Proving Temple's hypothesis for ¹A₁, ³B₂ and ¹B₂ in Li₂⁴⁺ beside a charge −1/2 (equilateral triangle, R = 0.6 bohr)

Two electrons move in the continuum around fixed point charges: Li(1), Li(2) and X form an equilateral triangle of side R, where R = 0.6. In atomic units Ĥ = h₁ + h₂ + 1/r₁₂, with h = −∇²/2 − 3/r_Li(1) − 3/r_Li(2) + (1/2)/r_X. Energies omit the Coulomb energy among the centres, −2·(3/2)/0.6 + 9/0.6 = 10. The point group is C2v, with Li(1) at (0, 0.30, −0.04), Li(2) at (0, −0.30, −0.04) and X at (0, 0, 0.48). In each of the sectors ¹A₁ (totally symmetric), ³B₂ (transforming like y) and ¹B₂, the levels are E₀ ≤ E₁ ≤ …, with each multiplet counted once. How much repulsion must a bound on E₁ keep for Temple's inequality to bound E₀?

Bounds are rounded outwards (lower ones and ρ down, upper ones up). Gaps and widths come from the printed numbers, and the gaps are rounded up.

For a normalized ψ of K symmetrized correlated Gaussians, λ = ⟨Ĥ⟩ is an upper bound and r = (Ĥ − λ)ψ is the residual. If λ < ρ ≤ E₁, then (Ĥ − E₀)(Ĥ − ρ) ≥ 0, which gives Temple's E₀ ≥ λ − ‖r‖²/(ρ − λ). Even with half its kinetic energy, h is certified to stay above −14.4. So with T the electrons' kinetic energy and any s > 0, Ĥ + c ≥ (T + s)/2 for c = 28.8 + s/2. Dividing the product by Ĥ + c discounts the residual's short wavelengths, and gives the weighted bound E₀ ≥ λ − μ(ρ + c)/(ρ − λ) for a certified μ ≥ 2⟨r|(T + s)⁻¹|r⟩. Both norms are rounded up far enough to cover the rounding of λ.

The states of h below −1.29 are counted by the eigenvalues above 1 of its Birman–Schwinger kernel. Expanding that in 1518 Sturmians, with a bound on the rest, shows that eigenvalue number 15 is at most 0.914, so there are only 14: 7×a₁ + 3×b₂ + 3×b₁ + a₂. Gaussian orbitals |i⟩ approximate those, and 3×b₂ + a₂ + b₁ + 3×a₁ more, marked °, allow for correlation. Bounds on their residuals prove h ≥ Σ eᵢ|i⟩⟨i| − 1.29(1 − P), where P projects on all 22. These are the main ones used below, with their radius about the centre of |charge|, their mean inverse distance from each kind of centre (which shows where they sit) and their e:

orbital | √⟨r²⟩ | ⟨1/r_Li(1)⟩ | ⟨1/r_X⟩ | e
1a₁ | 0.501 | 2.69 | 1.66 | −9.558
1b₂ | 0.759 | 2.13 | 1.30 | −5.213
2a₁ | 1.17 | 1.11 | 1.14 | −3.313
3a₁ | 1.5 | 0.92 | 0.86 | −2.918
2b₂ | 2.1 | 0.74 | 0.59 | −1.984
4a₁ | 1.9 | 0.67 | 0.64 | −1.762
3b₂ | 2.0 | 0.63 | 0.63 | −1.705
6a₁ | 2.7 | 0.53 | 0.53 | −1.546
4b₂° | 1.8 | 1.46 | 0.90 | −0.713
5b₂° | 1.3 | 1.45 | 1.22 | −0.154
8a₁° | 1.6 | 1.51 | 1.31 | −0.110
9a₁° | 1.2 | 1.85 | 1.25 | −0.036
6b₂° | 0.78 | 2.90 | 1.41 | 4.268

Without repulsion a configuration has its bare energy, the sum of its e. A state with an electron outside P is only known to lie above −9.558 − 1.29 = −10.848, a ceiling on every bound from these orbitals. Bazley's projection restores part of the repulsion: by Cauchy–Schwarz, 1/r₁₂ is at least the operator that is (Q r₁₂ Q)⁻¹ on a set Q of configurations and 0 elsewhere, so that replacement lowers every level. A bound is set either by an eigenvalue of the matrix inside Q or by something left outside. Q starts from the lowest two configurations. Each later step adds the lowest one outside if that holds the bound down, and otherwise the one that gains most at that step. The first few give a certificate: with their bare energies D on a diagonal and a rounded matrix M ≥ Q r₁₂ Q, completing squares in D + M⁻¹ − x leaves as many negative ones as there are eigenvalues below x. That is done with the exact M⁻¹ and shown rounded, without terms under 0.0005, and rounding M and x can leave it a little below the table's row for the same configurations. The conclusions use each table's last row, and not these short certificates. Each table also shows how far below λ the two bounds on E₀ fall with that ρ, rounded up.

¹A₁ has 10·11/2 (a₁⊗a₁) + 6·7/2 (b₂⊗b₂) + 4·5/2 (b₁⊗b₁) + 2·3/2 (a₂⊗a₂) = 89 configurations. With K = 256 (68 s), λ = −17.15488098, ‖r‖² = 0.408, s = 5, c = 31.3 and μ = 1.38×10⁻⁶.

added to Q | its bare energy | ρ set by | ρ | ρ − λ | Temple gap | weighted gap
nothing |  | 1a₁ 2a₁ | −12.871 | 4.28388098 | 0.0953 | 0.00000594
(1a₁)² | −9.558 − 9.558 = −19.116 | 1a₁ 2a₁ | −12.871 | 4.28388098 | 0.0953 | 0.00000594
1a₁ 2a₁ | −9.558 − 3.313 = −12.871 | 1a₁ 3a₁ | −12.476 | 4.67888098 | 0.0873 | 0.00000556
1a₁ 3a₁ | −9.558 − 2.918 = −12.476 | Q's matrix | −11.966 | 5.18888098 | 0.0787 | 0.00000515
1a₁ 8a₁° | −9.558 − 0.110 = −9.668 | Q's matrix | −11.935 | 5.21988098 | 0.0782 | 0.00000512
1a₁ 6a₁ | −9.558 − 1.546 = −11.104 | Q's matrix | −11.883 | 5.27188098 | 0.0774 | 0.00000509
1b₂ 5b₂° | −5.213 − 0.154 = −5.367 | Q's matrix | −11.877 | 5.27788098 | 0.0774 | 0.00000508
all 89 |  | Q's matrix | −11.849 | 5.30588098 | 0.0769 | 0.00000506

Dropping the repulsion already gives ρ > λ. For the first three, with x = −11.967:

rows of M | rows of M⁻¹, to four decimals | diagonal of D + M⁻¹ − x
0.640  −0.035  −0.162 | 1.6094  0.0430  0.1759 | −5.5396
−0.035  1.105  0.050 | 0.0430  0.9075  −0.0261 | 0.0035
−0.162  0.050  1.470 | 0.1759  −0.0261  0.7005 | 0.1915

The quadratic form is about −5.540(v₁ − 0.008v₂ − 0.032v₃)² + 0.197(v₃ − 0.126v₂)² + 0.0007v₂². Outside Q nothing is below 1a₁ 4a₁ at −11.320, so E₁ ≥ −11.967, against the table's −11.966.

³B₂ has 10·6 (a₁⊗b₂) + 4·2 (b₁⊗a₂) = 68 configurations. With K = 256 (60 s), λ = −13.5825339, ‖r‖² = 0.388, s = 10, c = 33.8 and μ = 4.15×10⁻⁶.

added to Q | its bare energy | ρ set by | ρ | ρ − λ | Temple gap | weighted gap
nothing |  | 1a₁ 2b₂ | −11.542 | 2.0405339 | 0.191 | 0.0000453
1a₁ 1b₂ | −9.558 − 5.213 = −14.771 | 1a₁ 2b₂ | −11.542 | 2.0405339 | 0.191 | 0.0000453
1a₁ 2b₂ | −9.558 − 1.984 = −11.542 | 1a₁ 3b₂ | −11.263 | 2.3195339 | 0.168 | 0.0000404
1a₁ 3b₂ | −9.558 − 1.705 = −11.263 | Q's matrix | −11.031 | 2.5515339 | 0.153 | 0.0000371
1a₁ 4b₂° | −9.558 − 0.713 = −10.271 | Q's matrix | −11.000 | 2.5825339 | 0.151 | 0.0000367
1a₁ 6b₂° | −9.558 + 4.268 = −5.290 | Q's matrix | −10.992 | 2.5905339 | 0.150 | 0.0000366
1b₂ 9a₁° | −5.213 − 0.036 = −5.249 | Q's matrix | −10.989 | 2.5935339 | 0.150 | 0.0000366
all 68 |  | Q's matrix | −10.980 | 2.6025339 | 0.150 | 0.0000364

Dropping the repulsion already gives ρ > λ. For the first three, with x = −11.032:

rows of M | rows of M⁻¹, to four decimals | diagonal of D + M⁻¹ − x
0.956  −0.179  0.012 | 1.0639  0.0950  −0.0053 | −2.6751
−0.179  2.003  −0.027 | 0.0950  0.5078  0.0065 | −0.0022
0.012  −0.027  1.929 | −0.0053  0.0065  0.5185 | 0.2875

The quadratic form is about −2.675(v₁ − 0.036v₂ + 0.002v₃)² + 0.288(v₃ + 0.022v₂)² + 0.0011v₂². Outside Q nothing is below the ceiling at −10.848, so E₁ ≥ −11.032, against the table's −11.031.

¹B₂ has 10·6 (a₁⊗b₂) + 4·2 (b₁⊗a₂) = 68 configurations. With K = 256 (54 s), λ = −12.9281461, ‖r‖² = 0.415, s = 10, c = 33.8 and μ = 5.10×10⁻⁶.

added to Q | its bare energy | ρ set by | ρ | ρ − λ | Temple gap | weighted gap
nothing |  | 1a₁ 2b₂ | −11.542 | 1.3861461 | 0.300 | 0.0000819
1a₁ 1b₂ | −9.558 − 5.213 = −14.771 | 1a₁ 2b₂ | −11.542 | 1.3861461 | 0.300 | 0.0000819
1a₁ 2b₂ | −9.558 − 1.984 = −11.542 | 1a₁ 3b₂ | −11.263 | 1.6651461 | 0.250 | 0.0000691
1a₁ 3b₂ | −9.558 − 1.705 = −11.263 | Q's matrix | −11.007 | 1.9211461 | 0.217 | 0.0000606
1a₁ 4b₂° | −9.558 − 0.713 = −10.271 | Q's matrix | −10.964 | 1.9641461 | 0.212 | 0.0000593
1a₁ 6b₂° | −9.558 + 4.268 = −5.290 | Q's matrix | −10.947 | 1.9811461 | 0.210 | 0.0000589
1b₂ 3a₁ | −5.213 − 2.918 = −8.131 | Q's matrix | −10.939 | 1.9891461 | 0.209 | 0.0000587
all 68 |  | Q's matrix | −10.920 | 2.0081461 | 0.207 | 0.0000582

Dropping the repulsion already gives ρ > λ. For the first three, with x = −11.008:

rows of M | rows of M⁻¹, to four decimals | diagonal of D + M⁻¹ − x
0.687  −0.227  0.015 | 1.5128  0.1724  −0.0095 | −2.2502
−0.227  1.991  −0.026 | 0.1724  0.5220  0.0057 | −0.0120
0.015  −0.026  1.926 | −0.0095  0.0057  0.5194 | 0.2644

The quadratic form is about −2.250(v₁ − 0.077v₂ + 0.004v₃)² + 0.264(v₃ + 0.019v₂)² + 0.0011v₂². Outside Q nothing is below the ceiling at −10.848, so E₁ ≥ −11.008, against the table's −11.007.

Below, E₀ is enclosed by λ and the smallest gap. Separate Ritz calculations bound E₁ from above. The width of E₀'s enclosure is given relative to the ionization energy (the ion's ground energy, from a separate trial function, less this level's upper bound: −9.557 + 17.154 = 7.597 for ¹A₁, −9.557 + 13.582 = 4.025 for ³B₂, −9.557 + 12.928 = 3.371 for ¹B₂).

sector | leading configurations of E₀ → E₁ (uncertified) | E₀ | width | E₁ | E₁ − E₀
¹A₁ | (1a₁)² (99%) → 1a₁ 2a₁ (93%) | [−17.15488604, −17.15488098] | 0.000067% | [−11.849, −11.785] | [5.305, 5.370]
³B₂ | 1a₁ 1b₂ (99%) → 1a₁ 2b₂ (99%) | [−13.5825703, −13.5825339] | 0.00090% | [−10.98, −10.937] | [2.602, 2.646]
¹B₂ | 1a₁ 1b₂ (96%) → 1a₁ 2b₂ (96%) | [−12.9282043, −12.9281461] | 0.0017% | [−10.92, −10.819] | [2.008, 2.110]

The second Ritz value of ψ's Gaussians, −11.618 in ¹A₁ and −10.922 in ³B₂, is above E₁ and would be a false ρ. The lowest triplet is ³B₂, as the same methods give ³B₁ ≥ −12.039, ³A₁ ≥ −11.957 and at least −10.848 in every other sector.